Anticommutation bounds for the Kitaev model in a field on a ring of 7

With Pauli matrices X, Y, Z on 7 sites, H is the sum of
XᵢXⱼ on i–j = 3–4, 6–7
2YᵢYⱼ on i–j = 1–2, 5–6
2ZᵢZⱼ on i–j = 1–7, 2–3, 4–5
−Zᵢ on every site
Bound its lowest eigenvalue E₀.

Bounds, including those on the stars' eigenvalues, are rounded outwards (lower ones down, upper ones up). Percentages come from the printed bounds.

The 14 terms alone give E₀ ≥ −9×1 − 5×2 = −19. If strings P anticommute in pairs, (Σ cP)² = Σ c². Split H into such groups, and add up their minima:
  X₃X₄ + 2Z₂Z₃ ≥ −√5
  X₆X₇ − Z₇ ≥ −√2
  2Y₁Y₂ + 2Z₁Z₇ ≥ −√8
  2Y₅Y₆ + 2Z₄Z₅ ≥ −√8
  the 6 terms left, one by one, ≥ −6
So E₀ ≥ −√5 − √2 − 2×√8 − 6×1 ≥ −15.308.

Halving some terms between two groups does better:
  0.5X₃X₄ − Z₃ ≥ −√1.25
  0.5X₃X₄ − Z₄ ≥ −√1.25
  0.5X₆X₇ + Y₅Y₆ − Z₆ ≥ −1.5
  0.5X₆X₇ − Z₇ ≥ −√1.25
  Y₁Y₂ + 2Z₁Z₇ ≥ −√5
  Y₁Y₂ + 2Z₂Z₃ ≥ −√5
  Y₅Y₆ + 2Z₄Z₅ ≥ −√5
  −Z₁ ≥ −1
  −Z₂ ≥ −1
  −Z₅ ≥ −1
So E₀ ≥ −3×√1.25 − 1.5 − 3×√5 − 3×1 ≥ −14.563.

Or split H into stars, each with the field on a site and half of each of its bonds. Their lowest eigenvalues are at least −2.237 for {1,2,5}, −2.062 for {3,4,7} and −1.5 for {6}, so E₀ ≥ −14.397.

From above, take a stabilizer state with Z₂ = Z₄ = Z₇ = +1 and Y₅Y₆ = Z₁Z₇ = Z₂Z₃ = −1. Then Z₁ = Z₁Z₇·Z₇ = −1 (frustrated) and Z₃ = Z₂Z₃·Z₂ = −1 (frustrated). The other 6 terms average 0, as each anticommutes with one of these (X₃X₄ with Z₄, X₆X₇ with Z₇, Y₁Y₂ with Z₂, Z₄Z₅ with Y₅Y₆, Z₅ with Y₅Y₆, Z₆ with Y₅Y₆). So E₀ ≤ −3×2 − 3×1 + 2×1 = −7.

Diagonalization certifies −8.91647 ≤ E₀ ≤ −8.91646. Relative to that upper bound, the groups are 63% off, the stars 61% and the stabilizer state 21%. A moment bound minimizes ⟨H⟩ requiring only ⟨O†O⟩ ≥ 0, for O in the span of 1 and:
  the 21 single Paulis (38 moments after symmetry): E₀ ≥ −12.640, 42% off
  the 14 terms, knowing only which anticommute (Lovász): E₀ ≥ −14.222, 60% off
  the terms, with their true products (81 moments): E₀ ≥ −9.534, 6.9% off
  + all strings on a site or bond (212 moments): E₀ ≥ −9.068, 1.7% off
  + products of touching terms (243 moments): E₀ ≥ −8.937, 0.23% off
  + products of any two terms (549 moments, 0.4 s): E₀ ≥ −8.91647, <0.001% off

Uncertified means of each type of term:
term | Lovász | last relaxation | a ground state
XX | −0.346 | −0.258 | −0.258
YY | −0.407 | −0.718 | −0.718
ZZ | −0.918 | −0.668 | −0.668
Z | 0.913 | 0.217 | 0.217